# Squares built from the electrons' equations of motion: one C–H σ bond and one C–O π bond of [CH₂=CH···H···CHO]⁺ with H1 1.08 Å from C2 and 2.39 Å from C7

The reacting complex [CH₂=CH···H···CHO]⁺, with H1 1.08 Å from C2 and 2.39 Å from C7, in a straight line. Bond lengths in Å: C7–O 1.19. We keep 4 electrons in 4 atom-centred combinations of RHF/6-31G orbitals, and freeze the other 26. They are 1 = s(H1), 2 = sp(C2→H1), 3 = sp(C7), 4 = p(O). Only the Coulomb integrals (pp|qq) are kept, and the mean field of the others is included in h.

H = Σ h_pq E_pq + ½ Σ (pq|rs) (E_pq E_rs − δ_qr E_ps), where E_pq = a†_p↑ a_q↑ + a†_p↓ a_q↓. It is defined by these rounded integrals, in units of 10 millihartree, with h_pq = h_qp and (pq|rs) = (qp|rs) = (rs|pq). Any others are zero.
h11 = −145, h22 = −137, h33 = −164, h44 = −180, h12 = −43, h13 = −8, h14 = −3, h23 = 1, h24 = 1, h34 = 17
(11|11) = 82, (11|22) = 50, (11|33) = 27, (11|44) = 17, (22|22) = 81, (22|33) = 18, (22|44) = 13, (33|33) = 69, (33|44) = 37, (44|44) = 85

Proved bounds are rounded outwards, and the gaps between them come from the printed numbers. Means, estimates and other approximate numbers below are rounded one at a time, so a list of them can miss its exact total in the last digit, and one that shows as zero may just be small. The bounds and gains that are used to compare choices come from unrounded coefficients, so a proof with rounded ones can differ from them. Choices that are combined are tuned again together, so their gains do not simply add.

The aim is to bound the lowest energy E of 4 electrons from below, with one pair of squares for each spin orbital. Write a1 = a_1↑, s1↓ = 2 a†_1↓ a_1↓ − 1, z1 = E_11 − 1, T12 = E_12 + E_21 and |A|² = A†A. In these terms,
H = −464 − 10 z1 − 15.5 z2 − 47.5 z3 − 70.5 z4 − 43 T12 − 8 T13 − 3 T14 + T23 + T24 + 17 T34 + 41 z1² + 40.5 z2² + 34.5 z3² + 42.5 z4² + 50 z1 z2 + 27 z1 z3 + 17 z1 z4 + 18 z2 z3 + 13 z2 z4 + 37 z3 z4

## A trial state

For an upper bound use a Gutzwiller state ψ. Start from the determinant with these molecular orbitals, given as unnormalized combinations of orbitals 1 to 4:
two electrons in each of (42, 50, 7, 2) and (0, 1, −25, 50)
Expand it in occupations of the original orbitals, and multiply each term by g_p for every doubly occupied p, with g = (0.95, 0.7, 0.8, 0.45).
Summing exactly over its determinants gives, after rounding,
⟨z⟩ ≈ (−0.03, 0.01, −0.21, 0.22), with the variances (0.40, 0.40, 0.29, 0.28)
⟨T12⟩ ≈ 1.94, ⟨T13⟩ ≈ 0.23, ⟨T14⟩ ≈ 0.12, ⟨T23⟩ ≈ 0.18, ⟨T24⟩ ≈ 0.19, ⟨T34⟩ ≈ −1.74
and E ≤ −558.41.

## The squares

The commutator [a_p, H] is a sum of hops h_pq a_q, plus a_p times the potential of the other electrons. Take an operator of that form, with adjustable coefficients:
B_p = (φ_p + Δ_p s_p↓) a_p + Σ f_pq a_q, with φ_p = v_p + Σ Λ_pq z_q, and both sums over q ≠ p.
If B_p were exactly [a_p, H − μN], and removing an electron from p and adding one to it each cost a sharp energy w, measured from the chemical potential μ, then w a_p + B_p and w a_p† − B_p† would both annihilate the ground state. Scaling w and B_p together only changes the weight of their squares, so our w needn't be that energy. So let G_p be (|w a_p + B_p|² + |w a_p† − B_p†|²)/4w, plus the same with the spins exchanged. Its terms with six fermion operators cancel, and expanding gives
G_p = w/2 + ½ Σ f_pq (1 − Λ_pq/2w) T_pq + Δ_p (2 z_p² − 1) + (1 + Δ_p/w) φ_p z_p + (Σ f_pq² + Δ_p² + φ_p²)/2w ≥ 0.
We allow an f_pq only where h_pq isn't zero. Then f_pq + f_qp ≈ 2 h_pq would pay for a whole hop, though it is usually best to pay for only part. Each Δ_p takes 2 Δ_p z_p² out of the repulsion, and the constant is least when w² ≈ Σ f_pq² + Δ_p² + v_p². Whatever hopping is left over can still be bounded by filling levels, and whatever repulsion is left over can be dropped, so long as it stays positive.

## Using only each orbital's own repulsion

Begin with every Λ = 0. For charges that add up to zero, the repulsion is at least about 14.89 Σ z², so equal Δ could be at most about 7.4. Tuning all the coefficients numerically, and keeping the best of five attempts after rounding, gives
w1 = 5.9, B1 = (1 + 2.1 s1↓) a1 − 5.3 a2 − 1.2 a3 − 0.3 a4
w2 = 30.8, B2 = (2.7 + 12.4 s2↓) a2 − 27.7 a1 − 4.2 a3 − 2.2 a4
w3 = 20.3, B3 = (3.6 + 9.7 s3↓) a3 − 4.1 a1 − 2.8 a2 + 16.9 a4
w4 = 18.2, B4 = (−8.2 + 8.6 s4↓) a4 − 0.8 a1 − 1.3 a2 + 15.2 a3

Expanded and rounded, without the terms that round to zero, these give
G1 ≈ 3.8 + 1.4 z1 − 2.7 T12 − 0.6 T13 − 0.2 T14 + 4.2 z1²
G2 ≈ 18.4 + 3.8 z2 − 13.9 T12 − 2.1 T23 − 1.1 T24 + 24.8 z2²
G3 ≈ 10.7 + 5.3 z3 − 2.1 T13 − 1.4 T23 + 8.5 T34 + 19.4 z3²
G4 ≈ 10.8 − 12.1 z4 − 0.4 T14 − 0.7 T24 + 7.6 T34 + 17.2 z4²

What the unrounded G leave is
H − Σ G ≈ −507.8 − 11.4 z1 − 19.3 z2 − 52.8 z3 − 58.4 z4 − 26.5 T12 − 5.4 T13 − 2.5 T14 + 4.5 T23 + 2.8 T24 + T34 + 36.8 z1² + 15.7 z2² + 15.1 z3² + 25.3 z4² + 50 z1 z2 + 27 z1 z3 + 17 z1 z4 + 18 z2 z3 + 13 z2 z4 + 37 z3 z4
Exact elimination shows that its quadratic part W(z), before rounding, is nonnegative for charges that add up to zero, so we can drop the square W(z − m), with the tuned centre m = (−0.12, −0.08, −0.08, 0.28), which has the same sum as z. With the unrounded coefficients, that leaves a constant of at least −362.61 and a matrix of terms in the E_pq whose eigenvalues, rounded down, are −51.21, −50.05, −49.95 and 4.15. Filling the lowest gives E ≥ −362.61 − 2·51.21 − 2·50.05 = −565.13.

The lower bound is at most 6.72 below the upper bound. Evaluating each nonnegative part in ψ shows where that slack lies.

| part | slack |
| --- | --- |
| G1 | 0.17 |
| G2 | 0.93 |
| G3 | 0.59 |
| G4 | 0.40 |
| the dropped square W(z − m) | 3.14 |
| the one-electron part, above its minimum | 1.48 |
| rounding of the total and of the rows above | 0.01 |

## Adding the other orbitals' charges

The Δ are limited by the patterns of charges on which W nearly vanishes, and it is smallest on about (−0.4, 0.1, 1.0, −0.8). These squares make each charge fluctuate, but say nothing about how different charges are correlated, so the bound acts as if they fluctuated together in the cheapest way. A term Λ_pq lets G_p limit the covariance of z_p and z_q, so it should help most where the covariance that the bound assumes is furthest from that in ψ. The table has every pair. The last column is the gain from allowing that pair's two Λ (computed, allowing several squares for each orbital, and not proved).

| pair | covariance that the bound assumes | in ψ | gain |
| --- | --- | --- | --- |
| 1–2 | −0.30 | −0.39 | 0.42 |
| 1–3 | −0.28 | −0.01 | 1.23 |
| 1–4 | 0.27 | 0.00 | 1.28 |
| 2–3 | 0.27 | 0.00 | 1.30 |
| 2–4 | −0.26 | 0.00 | 1.23 |
| 3–4 | −0.25 | −0.27 | 0.42 |

A pair can help with others though not alone, so we start from all those in the table, and leave out each in turn, smallest gain first, if 90% of their combined gain remains. With several squares still allowed, all the pairs in the table would together gain about 1.75, and 1–3 and 2–3 alone give 1.70 of that. Tuning again as before, with just one G for each orbital, gives
w1 = 19.1, B1 = (3.5 + 7.2 s1↓ + 1.4 z3) a1 − 17.2 a2 − 3.4 a3 − 0.5 a4
w2 = 20.3, B2 = (1.7 + 8.4 s2↓ − 1.8 z3) a2 − 18.3 a1 − 2.7 a3 − 0.9 a4
w3 = 3.9, B3 = (−1.5 + 1.8 s3↓ − 11.1 z1 − 11.5 z2) a3 − 1.7 a1 − 1.2 a2 + 3.2 a4
w4 = 36.2, B4 = (−16.5 + 18 s4↓) a4 − 0.9 a1 − 1.6 a2 + 29.9 a3

Expanded and rounded, without the terms that round to zero, these give
G1 ≈ 12.1 + 4.8 z1 + 0.3 z3 − 8.6 T12 − 1.6 T13 − 0.3 T14 + 14.4 z1² + 0.1 z3² + 1.9 z1 z3
G2 ≈ 12 + 2.4 z2 − 0.2 z3 − 9.2 T12 − 1.4 T23 − 0.5 T24 + 16.8 z2² + 0.1 z3² − 2.5 z2 z3
G3 ≈ 2.7 + 4.3 z1 + 4.4 z2 − 2.2 z3 − 2.1 T13 − 1.5 T23 + 1.6 T34 + 15.8 z1² + 17 z2² + 3.6 z3² + 32.7 z1 z2 − 16.2 z1 z3 − 16.8 z2 z3
G4 ≈ 20.7 − 24.7 z4 − 0.5 T14 − 0.8 T24 + 15 T34 + 36 z4²

What the unrounded G leave is
H − Σ G ≈ −511.5 − 19.1 z1 − 22.3 z2 − 45.4 z3 − 45.8 z4 − 25.3 T12 − 4.3 T13 − 2.3 T14 + 3.9 T23 + 2.3 T24 + 0.5 T34 + 10.8 z1² + 6.7 z2² + 30.8 z3² + 6.5 z4² + 17.3 z1 z2 + 41.3 z1 z3 + 17 z1 z4 + 37.4 z2 z3 + 13 z2 z4 + 37 z3 z4
Exact elimination shows that its quadratic part W(z), before rounding, is nonnegative for charges that add up to zero, so we can drop the square W(z − m), with the tuned centre m = (−0.07, −0.07, 0.1, 0.04), which has the same sum as z. With the unrounded coefficients, that leaves a constant of at least −387.36 and a matrix of terms in the E_pq whose eigenvalues, rounded down, are −44.09, −43.83, −43.83 and 7.55. Filling the lowest gives E ≥ −387.36 − 2·44.09 − 2·43.83 = −563.2.

The lower bound is at most 4.79 below the upper bound. Evaluating each nonnegative part in ψ shows where that slack lies.

| part | slack |
| --- | --- |
| G1 | 0.61 |
| G2 | 0.73 |
| G3 | 1.21 |
| G4 | 0.92 |
| the dropped square W(z − m) | 0.20 |
| the one-electron part, above its minimum | 1.12 |

## Result

So −563.20 ≤ E ≤ −558.41 is proved for this Hamiltonian. The window is 4.79 wide (about 48 millihartree). Diagonalizing in floating point gives E ≈ −558.47, which isn't part of the proof.

# The same method for 4 electrons in 4 orbitals of [CH₂=CH···H···CHO]⁺ with H1 1.31 Å from C2 and 1.33 Å from C7

The reacting complex [CH₂=CH···H···CHO]⁺, with H1 1.31 Å from C2 and 1.33 Å from C7, in a straight line. Bond lengths in Å: C7–O 1.19. We keep 4 electrons in 4 atom-centred combinations of RHF/6-31G orbitals, and freeze the other 26. They are 1 = s(H1), 2 = sp(C2), 3 = sp(C7), 4 = p(O). Only the Coulomb integrals (pp|qq) are kept, and the mean field of the others is included in h.

H = Σ h_pq E_pq + ½ Σ (pq|rs) (E_pq E_rs − δ_qr E_ps), where E_pq = a†_p↑ a_q↑ + a†_p↓ a_q↓. It is defined by these rounded integrals, in units of 10 millihartree, with h_pq = h_qp and (pq|rs) = (qp|rs) = (rs|pq). Any others are zero.
h11 = −161, h22 = −129, h33 = −185, h44 = −199, h12 = −35, h13 = −33, h14 = −4, h23 = 3, h24 = −1, h34 = 17
(11|11) = 87, (11|22) = 45, (11|33) = 45, (11|44) = 24, (22|22) = 74, (22|33) = 25, (22|44) = 16, (33|33) = 75, (33|44) = 37, (44|44) = 83

The aim is to bound the lowest energy E of 4 electrons from below, with one pair of squares for each spin orbital. Write a1 = a_1↑, s1↓ = 2 a†_1↓ a_1↓ − 1, z1 = E_11 − 1, T12 = E_12 + E_21 and |A|² = A†A. In these terms,
H = −482 − 3.5 z1 − 6 z2 − 40.5 z3 − 80.5 z4 − 35 T12 − 33 T13 − 4 T14 + 3 T23 − T24 + 17 T34 + 43.5 z1² + 37 z2² + 37.5 z3² + 41.5 z4² + 45 z1 z2 + 45 z1 z3 + 24 z1 z4 + 25 z2 z3 + 16 z2 z4 + 37 z3 z4

## A trial state

For an upper bound use a Gutzwiller state ψ. Start from the determinant with these molecular orbitals, given as unnormalized combinations of orbitals 1 to 4:
two electrons in each of (20, 17, 16, 0) and (1, 3, −5, 20)
Expand it in occupations of the original orbitals, and multiply each term by g_p for every doubly occupied p, with g = (0.95, 0.65, 0.8, 0.5).
Summing exactly over its determinants gives, after rounding,
⟨z⟩ ≈ (−0.05, −0.34, −0.21, 0.60), with the variances (0.45, 0.36, 0.40, 0.26)
⟨T12⟩ ≈ 1.48, ⟨T13⟩ ≈ 1.24, ⟨T14⟩ ≈ 0.34, ⟨T23⟩ ≈ 0.71, ⟨T24⟩ ≈ 0.79, ⟨T34⟩ ≈ −1.26
and E ≤ −588.17.

## Using only each orbital's own repulsion

Begin with every Λ = 0. For charges that add up to zero, the repulsion is at least about 14.0 Σ z², so equal Δ could be at most about 7.0. Tuning all the coefficients numerically, and keeping the best of five attempts after rounding, gives
w1 = 9.2, B1 = (1.2 + 2.5 s1↓) a1 − 6.3 a2 − 6.1 a3 − 1.3 a4
w2 = 27.1, B2 = (14.2 + 13.6 s2↓) a2 − 18.6 a1 − 7.7 a3 − 8.9 a4
w3 = 27.5, B3 = (2.2 + 9.8 s3↓) a3 − 18 a1 − 7.8 a2 + 16.4 a4
w4 = 9.1, B4 = (−7.4 + 5.3 s4↓) a4 − 1.2 a1 − 3 a2 + 5.4 a3

Expanded and rounded, without the terms that round to zero, these give
G1 ≈ 6.8 + 1.5 z1 − 3.2 T12 − 3.1 T13 − 0.7 T14 + 5 z1²
G2 ≈ 16 + 21.3 z2 − 9.3 T12 − 3.9 T23 − 4.5 T24 + 27.2 z2²
G3 ≈ 17.7 + 3 z3 − 9 T13 − 3.9 T23 + 8.2 T34 + 19.6 z3²
G4 ≈ 6 − 11.7 z4 − 0.6 T14 − 1.5 T24 + 2.7 T34 + 10.6 z4²

What the unrounded G leave is
H − Σ G ≈ −528.5 − 5 z1 − 27.3 z2 − 43.5 z3 − 68.8 z4 − 22.6 T12 − 21 T13 − 2.8 T14 + 10.8 T23 + 5 T24 + 6.1 T34 + 38.5 z1² + 9.8 z2² + 17.9 z3² + 30.9 z4² + 45 z1 z2 + 45 z1 z3 + 24 z1 z4 + 25 z2 z3 + 16 z2 z4 + 37 z3 z4
Exact elimination shows that its quadratic part W(z), before rounding, is nonnegative for charges that add up to zero, so we can drop the square W(z − m), with the tuned centre m = (−0.26, −0.32, 0.21, 0.37), which has the same sum as z. With the unrounded coefficients, that leaves a constant of at least −388.63 and a matrix of terms in the E_pq whose eigenvalues, rounded down, are −58.03, −48.35, −48.21 and 7.83. Filling the lowest gives E ≥ −388.63 − 2·58.03 − 2·48.35 = −601.39.

The lower bound is at most 13.22 below the upper bound.

| part | slack |
| --- | --- |
| G1 | 0.27 |
| G2 | 1.54 |
| G3 | 1.54 |
| G4 | 0.75 |
| the dropped square W(z − m) | 8.00 |
| the one-electron part, above its minimum | 1.12 |

## Adding the other orbitals' charges

The Δ are limited by the patterns of charges on which W nearly vanishes, and it is smallest on about (−0.7, 1.0, −0.1, −0.2). The table has every pair. The last column is the gain from allowing that pair's two Λ (computed, allowing several squares for each orbital, and not proved).

| pair | covariance that the bound assumes | in ψ | gain |
| --- | --- | --- | --- |
| 1–2 | −0.27 | −0.23 | 2.32 |
| 1–3 | −0.32 | −0.18 | 1.65 |
| 1–4 | 0.23 | −0.03 | 2.60 |
| 2–3 | 0.22 | −0.06 | 2.62 |
| 2–4 | −0.17 | −0.06 | 1.36 |
| 3–4 | −0.22 | −0.17 | 2.24 |

A pair can help with others though not alone, so we start from all those in the table, and leave out each in turn, smallest gain first, if 90% of their combined gain remains. With several squares still allowed, all the pairs in the table would together gain about 4.26, and 1–2 and 2–3 alone give 3.96 of that. Tuning again as before, with just one G for each orbital, gives
w1 = 34.9, B1 = (9.8 + 13.5 s1↓ + 11.9 z2) a1 − 19.6 a2 − 22.3 a3 − 3.6 a4
w2 = 22.2, B2 = (11.9 + 12.9 s2↓ + 2.6 z1 − 4.4 z3) a2 − 14.2 a1 − 6.5 a3 − 5.6 a4
w3 = 9.5, B3 = (−0.4 + 3.8 s3↓ − 3.9 z2) a3 − 6 a1 − 3 a2 + 5.5 a4
w4 = 25.4, B4 = (−22.2 + 16.8 s4↓) a4 − 2.6 a1 − 6.4 a2 + 14.6 a3

Expanded and rounded, without the terms that round to zero, these give
G1 ≈ 20.8 + 13.6 z1 + 3.3 z2 − 8.1 T12 − 11.2 T13 − 1.8 T14 + 27 z1² + 2 z2² + 16.5 z1 z2
G2 ≈ 11.3 + 1.4 z1 + 18.8 z2 − 2.4 z3 − 6.7 T12 − 3.6 T23 − 2.8 T24 + 0.2 z1² + 25.8 z2² + 0.4 z3² + 4.1 z1 z2 − 0.5 z1 z3 − 7 z2 z3
G3 ≈ 5.7 + 0.2 z2 − 0.6 z3 − 3 T13 − 1.8 T23 + 2.8 T34 + 0.8 z2² + 7.6 z3² − 5.5 z2 z3
G4 ≈ 16.3 − 36.9 z4 − 1.3 T14 − 3.2 T24 + 7.3 T34 + 33.6 z4²

What the unrounded G leave is
H − Σ G ≈ −536.1 − 18.5 z1 − 28.3 z2 − 37.6 z3 − 43.6 z4 − 20.2 T12 − 18.9 T13 − 0.9 T14 + 8.4 T23 + 5 T24 + 7 T34 + 16.3 z1² + 8.4 z2² + 29.5 z3² + 7.9 z4² + 24.4 z1 z2 + 45.5 z1 z3 + 24 z1 z4 + 37.4 z2 z3 + 16 z2 z4 + 37 z3 z4
Exact elimination shows that its quadratic part W(z), before rounding, is nonnegative for charges that add up to zero, so we can drop the square W(z − m), with the tuned centre m = (−0.11, 0.12, −0.06, 0.05), which has the same sum as z. With the unrounded coefficients, that leaves a constant of at least −399.4 and a matrix of terms in the E_pq whose eigenvalues, rounded down, are −56.1, −42.87, −42.85 and 5.13. Filling the lowest gives E ≥ −399.4 − 2·56.1 − 2·42.87 = −597.34.

The lower bound is at most 9.17 below the upper bound.

| part | slack |
| --- | --- |
| G1 | 1.87 |
| G2 | 2.22 |
| G3 | 0.97 |
| G4 | 2.88 |
| the dropped square W(z − m) | 0.32 |
| the one-electron part, above its minimum | 0.92 |
| rounding of the total and of the rows above | −0.01 |

## Result

So −597.34 ≤ E ≤ −588.17 is proved for this Hamiltonian. The window is 9.17 wide (about 92 millihartree). Diagonalizing in floating point gives E ≈ −588.78, which isn't part of the proof.

# The same method for 4 electrons in 4 orbitals of [CH₂=CH···H···CHO]⁺ with H1 1.78 Å from C2 and 1.15 Å from C7

The reacting complex [CH₂=CH···H···CHO]⁺, with H1 1.78 Å from C2 and 1.15 Å from C7, in a straight line. We keep 4 electrons in 4 atom-centred combinations of RHF/6-31G orbitals, and freeze the other 26. They are 1 = s(H1), 2 = sp(C7→H1), 3 = p(O), 4 = p(C2). Only the Coulomb integrals (pp|qq) are kept, and the mean field of the others is included in h.

H = Σ h_pq E_pq + ½ Σ (pq|rs) (E_pq E_rs − δ_qr E_ps), where E_pq = a†_p↑ a_q↑ + a†_p↓ a_q↓. It is defined by these rounded integrals, in units of 10 millihartree, with h_pq = h_qp and (pq|rs) = (qp|rs) = (rs|pq). Any others are zero.
h11 = −163, h22 = −190, h33 = −202, h44 = −108, h12 = −39, h13 = −4, h14 = −20, h23 = 16, h24 = 2, h34 = −2
(11|11) = 84, (11|22) = 48, (11|33) = 25, (11|44) = 35, (22|22) = 79, (22|33) = 37, (22|44) = 22, (33|33) = 80, (33|44) = 15, (44|44) = 66

The aim is to bound the lowest energy E of 4 electrons from below, with one pair of squares for each spin orbital. Write a1 = a_1↑, s1↓ = 2 a†_1↓ a_1↓ − 1, z1 = E_11 − 1, T12 = E_12 + E_21 and |A|² = A†A. In these terms,
H = −481 − 13 z1 − 43.5 z2 − 85 z3 − 3 z4 − 39 T12 − 4 T13 − 20 T14 + 16 T23 + 2 T24 − 2 T34 + 42 z1² + 39.5 z2² + 40 z3² + 33 z4² + 48 z1 z2 + 25 z1 z3 + 35 z1 z4 + 37 z2 z3 + 22 z2 z4 + 15 z3 z4

## A trial state

For an upper bound use a Gutzwiller state ψ. Start from the determinant with these molecular orbitals, given as unnormalized combinations of orbitals 1 to 4:
two electrons in each of (20, 20, 0, 9) and (2, −3, 20, 3)
Expand it in occupations of the original orbitals, and multiply each term by g_p for every doubly occupied p, with g = (0.85, 0.8, 0.6, 0.6).
Summing exactly over its determinants gives, after rounding,
⟨z⟩ ≈ (−0.04, −0.03, 0.78, −0.72), with the variances (0.43, 0.42, 0.18, 0.22)
⟨T12⟩ ≈ 1.67, ⟨T13⟩ ≈ 0.45, ⟨T14⟩ ≈ 0.94, ⟨T23⟩ ≈ −0.83, ⟨T24⟩ ≈ 0.63, ⟨T34⟩ ≈ 0.77
and E ≤ −584.42.

## Using only each orbital's own repulsion

Begin with every Λ = 0. For charges that add up to zero, the repulsion is at least about 14.1 Σ z², so equal Δ could be at most about 7.1. Tuning all the coefficients numerically, and keeping the best of five attempts after rounding, gives
w1 = 10.8, B1 = (1 + 3 s1↓) a1 − 8.9 a2 − 1.9 a3 − 5 a4
w2 = 38.1, B2 = (−1.7 + 10 s2↓) a2 − 31.2 a1 + 17.6 a3 − 8 a4
w3 = 4.8, B3 = (−4.9 + 2.9 s3↓) a3 − 0.9 a1 + 2.2 a2 − 1.7 a4
w4 = 23.2, B4 = (22.6 + 14.8 s4↓) a4 − 10.7 a1 − 4.9 a2 − 8.2 a3

Expanded and rounded, without the terms that round to zero, these give
G1 ≈ 7.9 + 1.3 z1 − 4.5 T12 − T13 − 2.5 T14 + 6 z1²
G2 ≈ 28.1 − 2.1 z2 − 15.6 T12 + 8.8 T23 − 4 T24 + 20 z2²
G3 ≈ 3.8 − 7.9 z3 − 0.5 T13 + 1.1 T23 − 0.9 T34 + 5.8 z3²
G4 ≈ 17 + 37 z4 − 5.4 T14 − 2.5 T24 − 4.1 T34 + 29.6 z4²

What the unrounded G leave is
H − Σ G ≈ −537.7 − 14.3 z1 − 41.4 z2 − 77.1 z3 − 40 z4 − 19 T12 − 2.6 T13 − 12.2 T14 + 6.1 T23 + 8.5 T24 + 3 T34 + 36 z1² + 19.5 z2² + 34.2 z3² + 3.4 z4² + 48 z1 z2 + 25 z1 z3 + 35 z1 z4 + 37 z2 z3 + 22 z2 z4 + 15 z3 z4
Exact elimination shows that its quadratic part W(z), before rounding, is nonnegative for charges that add up to zero, so we can drop the square W(z − m), with the tuned centre m = (−0.45, 0.38, 0.42, −0.35), which has the same sum as z. With the unrounded coefficients, that leaves a constant of at least −382.76 and a matrix of terms in the E_pq whose eigenvalues, rounded down, are −57.02, −49.79, −49.76 and −8.27. Filling the lowest gives E ≥ −382.76 − 2·57.02 − 2·49.79 = −596.38.

The lower bound is at most 11.96 below the upper bound.

| part | slack |
| --- | --- |
| G1 | 0.17 |
| G2 | 0.73 |
| G3 | 0.43 |
| G4 | 2.38 |
| the dropped square W(z − m) | 7.49 |
| the one-electron part, above its minimum | 0.76 |

## Adding the other orbitals' charges

The Δ are limited by the patterns of charges on which W nearly vanishes, and it is smallest on about (−0.4, 1.0, −0.3, −0.3). The table has every pair. The last column is the gain from allowing that pair's two Λ (computed, allowing several squares for each orbital, and not proved).

| pair | covariance that the bound assumes | in ψ | gain |
| --- | --- | --- | --- |
| 1–2 | −0.36 | −0.29 | 1.44 |
| 1–3 | 0.20 | −0.03 | 3.04 |
| 1–4 | −0.20 | −0.10 | 2.42 |
| 2–3 | −0.20 | −0.08 | 2.49 |
| 2–4 | 0.20 | −0.05 | 2.99 |
| 3–4 | −0.11 | −0.07 | 1.09 |

A pair can help with others though not alone, so we start from all those in the table, and leave out each in turn, smallest gain first, if 90% of their combined gain remains. With several squares still allowed, all the pairs in the table would together gain about 3.89, and 1–3 and 2–3 alone give 3.68 of that. Tuning again as before, with just one G for each orbital, gives
w1 = 18.3, B1 = (7.9 + 5.6 s1↓ − 8.8 z3) a1 − 15 a2 − 3.1 a3 − 8.2 a4
w2 = 32.2, B2 = (−5.6 + 10.9 s2↓ + 7.1 z3) a2 − 26.3 a1 + 12.2 a3 − 6.5 a4
w3 = 18.1, B3 = (−20.4 + 13.2 s3↓ − 2.6 z1 − 0.3 z2) a3 − 2.6 a1 + 7.8 a2 − 4.7 a4
w4 = 19.3, B4 = (19.3 + 14.2 s4↓) a4 − 8.6 a1 − 3.9 a2 − 5 a3

Expanded and rounded, without the terms that round to zero, these give
G1 ≈ 14.4 + 10.3 z1 − 3.8 z3 − 7.5 T12 − 1.9 T13 − 4.1 T14 + 11.2 z1² + 2.1 z3² − 11.5 z1 z3
G2 ≈ 21.2 − 7.5 z2 − 1.2 z3 − 13.2 T12 + 5.4 T23 − 3.3 T24 + 21.8 z2² + 0.8 z3² + 9.5 z2 z3
G3 ≈ 14.6 + 2.9 z1 + 0.3 z2 − 35.3 z3 − 1.4 T13 + 3.9 T23 − 2.4 T34 + 0.2 z1² + 26.4 z3² − 4.5 z1 z3 − 0.5 z2 z3
G4 ≈ 13.3 + 33.5 z4 − 4.3 T14 − 2 T24 − 2.5 T34 + 28.4 z4²

What the unrounded G leave is
H − Σ G ≈ −544.5 − 26.2 z1 − 36.3 z2 − 44.7 z3 − 36.5 z4 − 18.4 T12 − 0.7 T13 − 11.6 T14 + 6.6 T23 + 7.2 T24 + 2.9 T34 + 30.6 z1² + 17.7 z2² + 10.7 z3² + 4.6 z4² + 48 z1 z2 + 41 z1 z3 + 35 z1 z4 + 28 z2 z3 + 22 z2 z4 + 15 z3 z4
Exact elimination shows that its quadratic part W(z), before rounding, is nonnegative for charges that add up to zero, so we can drop the square W(z − m), with the tuned centre m = (−0.11, −0.06, 0.04, 0.13), which has the same sum as z. With the unrounded coefficients, that leaves a constant of at least −387.15 and a matrix of terms in the E_pq whose eigenvalues, rounded down, are −56.94, −45.81, −45.79 and −8.87. Filling the lowest gives E ≥ −387.15 − 2·56.94 − 2·45.81 = −592.65.

The lower bound is at most 8.23 below the upper bound.

| part | slack |
| --- | --- |
| G1 | 0.94 |
| G2 | 0.87 |
| G3 | 2.47 |
| G4 | 2.87 |
| the dropped square W(z − m) | 0.38 |
| the one-electron part, above its minimum | 0.70 |

## Result

So −592.65 ≤ E ≤ −584.42 is proved for this Hamiltonian. The window is 8.23 wide (about 82 millihartree). Diagonalizing in floating point gives E ≈ −584.81, which isn't part of the proof.